The ground-state spin of spins 1/2 on a 15-site fragment of the triangular lattice

All 15 sites have spin s = 1/2. H = Σ J Sᵢ·Sⱼ over 22 bonds:
J = 2 on 1–4, 10–13
J = 1 on 2–3, 5–7, 5–8, 6–9, 7–11, 8–11, 9–12, 14–15
J = −1 on 1–5, 2–6, 3–6, 4–5, 4–7, 7–8, 7–10, 8–9, 10–11, 11–13, 12–14, 12–15
Without diagonalizing, which total spin from 1/2 to 15/2 has the least energy E(S)? M is the total Sᶻ.

Bounds are rounded outwards (lower ones down, upper ones up). Differences and the percentage come from the printed bounds.

Lieb–Mattis fails on the loop 1–4–5–1, with its 1 antiferromagnetic bond. A best collinear state turns 4, 7, 8, 9, 10 down and frustrates 2–3, 4–5, 10–11, 14–15, for an energy −6 + 2×1 = −4 and |M| = 5/2. Others tie with it at |M| = 1/2 and 3/2.

S(A) sums the spins on the sites A, and a ⊗ b → c gives the sizes of two spins and of their sum. In a coupled state Sᵢ acts as gᵢS(A) (projection theorem), with g = 1 at first. Joining A to B adds the energy K times the product S(A)·S(B), where K = Σ J gᵢgⱼ over the bonds between them:
  Align S(5,11) to 1: g = 1/2.
  Align S(6,12) to 1: g = 1/2.
  Align S(7,8) to 1: g = 1/2, inner bonds −1×0.25 = −0.25.
  S₁ with S₄, 1/2 ⊗ 1/2 → 0: product (0 − 0.75 − 0.75)/2 = −0.75, K = 2, energy −1.5.
  S₁₄ with S₁₅, 1/2 ⊗ 1/2 → 0: product (0 − 0.75 − 0.75)/2 = −0.75, K = 1, energy −0.75.
  S₂ with S₃, 1/2 ⊗ 1/2 → 0: product (0 − 0.75 − 0.75)/2 = −0.75, K = 1, energy −0.75.
  S₁₀ with S₁₃, 1/2 ⊗ 1/2 → 0: product (0 − 0.75 − 0.75)/2 = −0.75, K = 2, energy −1.5.
  S(6,12) with S₉, 1 ⊗ 1/2 → 1/2: product (0.75 − 2 − 0.75)/2 = −1, K = 2×1×(1/2) = 1, energy −1.
  S(5,11) with S(7,8), 1 ⊗ 1 → 0: product (0 − 2 − 2)/2 = −2, K = 4×1×(1/2)×(1/2) = 1, energy −2.
So min E ≤ −0.25 − 2×1.5 − 2×0.75 − 1 − 2 = −7.75, with S = 1/2 carried by S(6,9,12). A matrix-product state certifies E(1/2) ≤ −7.8942. Any sector with a lower bound above that is out.

Split H − M into solvable pieces, whose minima add up to a lower bound. M′ is a piece's own M:
  2 S₁·S₄ − M′ is least at 1/2 ⊗ 1/2 → 0: 2×(−0.75) − 1×0 = −1.5; likewise S₁₀·S₁₃
  −S₁·S₅ is least at 1/2 ⊗ 1/2 → 1: −0.25; likewise S₁₁·S₁₃
  S₂·S₃ − M′ is least at 1/2 ⊗ 1/2 → 0: −0.75 − 1×0 = −0.75; likewise S₁₄·S₁₅
  −S₂·S₆ is least at 1/2 ⊗ 1/2 → 1: −0.25; likewise S₃·S₆, S₁₂·S₁₄ and S₁₂·S₁₅
  −S₄·S₅ is least at 1/2 ⊗ 1/2 → 1: −0.25; likewise S₁₀·S₁₁
  −S₄·S₇ is least at 1/2 ⊗ 1/2 → 1: −0.25; likewise S₇·S₁₀
  −S₇·S₈ is least at 1/2 ⊗ 1/2 → 1: −0.25
  −S₈·S₉ is least at 1/2 ⊗ 1/2 → 1: −0.25
  S₉·S(6,12) − M′ is least at 1/2 ⊗ 1 → 1/2: −1 − 1×(1/2) = −1.5
  S(5,11)·S(7,8) − M′ is least at 1 ⊗ 1 → 0: −2 − 1×0 = −2
The pieces' fields total 1 on every site. The sum is −2×1.5 − 2×0.25 − 2×0.75 − 4×0.25 − 2×0.25 − 2×0.25 − 0.25 − 0.25 − 1.5 − 2 = −11, so at M = S, E(S) ≥ −11 + S. That reaches −7.8942 at S ≈ 3.11, and excludes S ≥ 7/2.

A moment bound minimizes ⟨H⟩ requiring only ⟨O†O⟩ ≥ 0 for spin polynomials O of a given degree (at degree 3, scalars and vectors on connected sites), and that S² acts as S(S+1) in the moments used. Optimality adds two facts about a sector's lowest state: ⟨[H, Sᵢ·Sⱼ×Sₖ]⟩ = 0, and ⟨[O, [H, O]]⟩ ≥ 0 for O = Σ c Sᵢ·Sⱼ. Certified bounds on E(S) (costs are for S = 1/2), with a dash where one wasn't run:
S | multiplets | degree 1 (38 moments, <0.1 s) ≥ | degree 2 (829, 0.8 s) ≥ | + optimality (829, 1 s) ≥ | + degree 3 (1497, 2 s) ≥ | trial ≤
1/2 | 1430 | −12.1956 | −7.8967 | −7.8947 | −7.8943 | −7.8942
3/2 | 2002 | −12.6406 | −7.3688 | −7.3535 | −7.3196 | −7.3172
5/2 | 1638 | −12.7177 | −6.7841 | – | – | –
7/2 | 910 | −12.4808 | −5.9181 | – | – | –
The spins not listed are already excluded.

Degree 1 removes none; degree 2 removes S = 3/2 and 5/2. E(1/2) is enclosed to 0.0001 (0.0013% of 7.8942). So the ground state has S = 1/2. The lowest level of another spin lies between −7.3196 + 7.8942 = 0.5746 and −7.3172 + 7.8943 = 0.5771 higher.

Uncertified, symmetrized ⟨Sᵢ·Sⱼ⟩ at S = 1/2 in the last relaxation (trial state in brackets), for one bond of each symmetry class: −0.74 (−0.74) on 1–4, 0.06 (0.06) on 1–5, −0.75 (−0.75) on 2–3, 0.00 (0.00) on 2–6, −0.06 (−0.06) on 4–5, 0.08 (0.08) on 4–7, −0.49 (−0.49) on 5–7, −0.49 (−0.49) on 5–8, −0.49 (−0.49) on 6–9, 0.25 (0.25) on 7–8, 0.11 (0.11) on 8–9.